A one-dimensional mixture of two Bose gases and one Fermi gas with contact repulsion

Spinless particles fill an infinite line, with ħ = 1, total density 1 and pair potentials λc δ(x − x′). We bound the ground-state energy per particle, E, at λ = 0.05, 0.2, 1 and 5.

Species | Density | Mass | c with A | c with B | c with C
A (boson) | 0.2 | 1 | 5 | 4 | 2
B (boson) | 0.2 | 1 | 4 | 4 | 3
C (fermion) | 0.6 | 1.25 | 2 | 3 | –

Bounds on E and e(γ) are rounded outwards (lower ones down, upper ones up). Gaps come from the printed numbers.

A Lieb–Liniger gas of density n, inverse mass μ and coupling g has the energy density μn³e(γ)/2, with γ = g/(μn). Here e rises from γ at weak coupling to π²/3, and is enclosed from its integral equation, at the unrounded γ. The lowest state of any symmetry is bosonic, so this is a lower bound for any set of species that share μ and g. Split H into such pieces, where the μ's of those that hold a species add to at most its 1/mass, and the g's of those that hold a pair to at most its λc. The pieces' energies add to a lower bound. Like fermions never meet, so their coupling counts as ∞.

λ | Piece | n | μ | g | γ | e(γ) ≥ | Energy
0.05 | ABC | 1 | 0.027 | 0.1 | 3.70 | 1.5213 | 0.02054
0.05 | AB | 0.4 | 0.8 | 0.1 | 0.313 | 0.24464 | 0.00626
0.05 | A | 0.2 | 0.173 | 0.05 | 1.45 | 0.83967 | 0.00058
0.05 | C | 0.6 | 0.773 | ∞ | ∞ | 3.2898 | 0.27465
So E ≥ 0.3020. Unused coupling: BC 0.05.
0.2 | ABC | 1 | 0.11 | 0.4 | 3.64 | 1.506 | 0.0828
0.2 | AB | 0.4 | 0.8 | 0.4 | 1.25 | 0.7557 | 0.0193
0.2 | A | 0.2 | 0.09 | 0.2 | 11.1 | 2.383 | 0.0009
0.2 | C | 0.6 | 0.69 | ∞ | ∞ | 3.289 | 0.2451
So E ≥ 0.348. Unused coupling: BC 0.2.
1 | ABC | 1 | 0.5 | 2 | 4.00 | 1.584 | 0.3960
1 | AB | 0.4 | 0.37 | 1 | 6.76 | 2.014 | 0.0238
1 | BC | 0.8 | 0.13 | 1 | 9.62 | 2.282 | 0.0759
1 | A | 0.2 | 0.13 | 2 | 76.9 | 3.125 | 0.0016
1 | C | 0.6 | 0.17 | ∞ | ∞ | 3.289 | 0.0604
So E ≥ 0.557. Unused coupling: AB 1.
5 | ABC | 1 | 0.8 | 10 | 12.5 | 2.461 | 0.9844
5 | AB | 0.4 | 0.2 | 10 | 125 | 3.187 | 0.0204
So E ≥ 1.004. Unused coupling: AA 5, BC 5.

From above, a group of species shares one Lieb–Liniger wavefunction, with μ averaged over its particles and g over its pairs. Groups that overlap are independent, and add the mean field λc n n′ for each two of their species. Separate domains divide the line; n is then the density inside one, and its energy is weighted by its share.

λ | Group | Domain (share) | n | μ | g | γ | e(γ) ≤ | Energy
0.05 | AB | 1 (1) | 0.4 | 1 | 0.2125 | 0.531 | 0.3851 | 0.01232
0.05 | C | 1 (1) | 0.6 | 0.8 | ∞ | ∞ | 3.290 | 0.28426
Mean field adds 0.03000, so E ≤ 0.3266.
0.2 | AB | 1 (1) | 0.4 | 1 | 0.85 | 2.13 | 1.094 | 0.0350
0.2 | C | 1 (1) | 0.6 | 0.8 | ∞ | ∞ | 3.290 | 0.2843
Mean field adds 0.1200, so E ≤ 0.440.
1 | A | 1 (0.82) | 10/41 | 1 | 5 | 20.5 | 2.737 | 0.0163
1 | C | 1 (0.82) | 30/41 | 0.8 | ∞ | ∞ | 3.290 | 0.4227
1 | B | 2 (0.18) | 10/9 | 1 | 4 | 3.60 | 1.499 | 0.1851
Mean field adds 0.2927, so E ≤ 0.917.
5 | AB | 1 (0.4) | 1 | 1 | 21.25 | 21.3 | 2.753 | 0.5506
5 | C | 2 (0.6) | 1 | 0.8 | ∞ | ∞ | 3.290 | 0.7896
So E ≤ 1.341.

Method | λ = 0.05 | λ = 0.2 | λ = 1 | λ = 5
E ≥, pieces of one species (0.02 s per λ) | 0.2898 | 0.297 | 0.306 | 0.309
E ≥, pieces of up to two species (0.06 s) | 0.2979 | 0.329 | 0.467 | 0.659
E ≥, pieces of up to three species (0.08 s) | 0.3020 | 0.348 | 0.557 | 1.004
E ≤, all independent | 0.3279 | 0.450 | 1.067 | 4.110
E ≤, one group | 1.4476 | 1.448 | 1.448 | 1.448
E ≤, all apart | 0.4982 | 0.707 | 1.079 | 1.345
E ≤, best grouping | 0.3266 | 0.440 | 0.917 | 1.341
best gap/upper bound | 7.5% | 21% | 39% | 25%